Free energy of a mixed-spin Heisenberg cluster of five sites

Quantum spins a, b, c of size 3/2 and d, e of size 2 have H = ΣJ S·S′ = a·d + a·e + b·d + b·e + c·d + c·e − 2 d·e. With ħ and Boltzmann's constant 1, bound F = −T ln Z at T = 5.

Bounds are rounded outwards (lower ones down, upper ones up), and the gaps between them come from the printed numbers.

There are 4³ × 5² = 1600 states. With X = S(S + 1) = 15/4 and 6, the means mₙ of Hⁿ over them are m₁ = 0, m₂ = ΣJ²XX′/3 = (6×(15/4)×6 + 4×6²)/3 = 93 and, with three triangles, ade, bde and cde, m₃ = (2/3)ΣΠ(JX) − ΣJ³XX′/6 = (2/3)(−3×270) − (−153)/6 = −1029/2. Exact integer traces give the next ones as 455019/20, −2590599/8, 746159397/80, −31263063657/160.

Adding angular momenta, d·(a + b + c) ≥ −11, e·(a + b + c) ≥ −11 and −2 d·e ≥ −8, so H ≥ −30. Likewise d·(a + b + c) ≤ 9, e·(a + b + c) ≤ 9 and −2 d·e ≤ 12, so H ≤ 30.

Z/1600 is the mean over the spectrum of φ(x) = exp(−(1/5)x), whose derivatives alternate in sign. A Gauss, Radau or Lobatto rule replaces the spectrum by a few weighted nodes with the same first K moments. It fixes none, one or both of those two ends as nodes, and the others are the roots of an orthogonal polynomial. By Hermite's remainder it overestimates Z if it has a node at −30, and otherwise underestimates it.
K = 2: Radau gives (31/331) φ(−30) + (300/331) φ(31/10) ≈ 37.78 + 0.49, so F ≥ −55.113.
   Radau gives (300/331) φ(−31/10) + (31/331) φ(30) ≈ 1.6848 + 0.0002, so F ≤ −39.497.
K = 3: Lobatto gives 0.06100 φ(−30) + 0.8971 φ(343/538) + 0.04193 φ(30) ≈ 24.61 + 0.79 + 0.0001, so F ≥ −53.063.
   Gauss, from the roots of 62x² + 343x − 5766, gives 0.362142 φ(−12.7986) + 0.6379 φ(7.266) ≈ 4.683 + 0.149, so F ≤ −44.765.
K = 4: Radau, from the roots of 7360x² − 970x − 555249, gives 0.021193 φ(−30) + 0.45652 φ(−8.6201) + 0.52229 φ(8.7518) ≈ 8.55 + 2.56 + 0.09, so F ≥ −48.969.
   Radau, from the roots of 100540x² + 931400x − 8187141, gives 0.284409 φ(−14.7753) + 0.7050 φ(5.511) + 0.01055 φ(30) ≈ 5.4615 + 0.2342 + 3×10⁻⁵, so F ≤ −45.587.
K = 5: Lobatto, from the roots of x² + 2.9376x − 77.398, gives 0.0160966 φ(−30) + 0.389114 φ(−10.3882) + 0.5906 φ(7.451) + 0.004150 φ(30) ≈ 6.4938 + 3.1073 + 0.1331 + 1×10⁻⁵, so F ≥ −48.268.
   Gauss, from the roots of x³ + 13.3367x² − 170.852x − 725.810, gives 0.113484 φ(−20.0520) + 0.49413 φ(−3.5322) + 0.3924 φ(10.25) ≈ 6.2608 + 1.0015 + 0.0505, so F ≤ −46.836.
K = 6: Radau, from the roots of x³ + 5.3041x² − 169.79x − 119.82, gives 0.008175 φ(−30) + 0.18893 φ(−15.659) + 0.4826 φ(−0.6927) + 0.3203 φ(11.05) ≈ 3.298 + 4.329 + 0.554 + 0.035, so F ≥ −47.420.
   Radau, from the roots of x³ + 17.23393x² − 134.7479x − 1043.170, gives 0.0881012 φ(−21.2638) + 0.4552 φ(−5.273) + 0.4555 φ(9.303) + 0.001205 φ(30) ≈ 6.193 + 1.307 + 0.071 + 3×10⁻⁶, so F ≤ −47.010.

Twenty traces took 1 s. Gaps are relative to −T ln 1600 − F, which is 10.4 at the last row's midpoint, and K = 11 is skipped.
K | F ≥ | F ≤ | gap
6 | −47.420 | −47.010 | 3.9%
7 | −47.330 | −47.201 | 1.2%
8 | −47.253 | −47.222 | 0.30%
9 | −47.2461 | −47.2387 | 0.071%
10 | −47.2418 | −47.2402 | 0.015%
12 | −47.241238 | −47.241186 | 0.00050%
13 | −47.2412276 | −47.2412192 | 8.1×10⁻⁵%
For the lower bound at K = 6, the bond-by-bond floor −35 gives −47.628.

The susceptibility has χT = tr M²e^(−H/T)/Z, with M = ΣSᶻ. The same rules bound that trace, on the spectrum weighted by M², and it is divided by the opposite bound on Z. The mean of M² over all states is ΣX/3 = 31/4, that of M²H is (2/9)ΣJXX′ = 14, and higher powers of H give 2339/4, 17969/40, 8183449/80, −75183913/160. With K = 12:
T | F ≥ | F ≤ | χT ≥ | χT ≤
20 | −150.070 | −150.069 | 6.878 | 6.879
10 | −79.032 | −79.031 | 5.743 | 5.744
5 | −47.242 | −47.241 | 3.625 | 3.626
5/2 | −35.36 | −35.33 | 1.70 | 1.74
5/4 | −31.75 | −31.40 | 0.55 | 1.29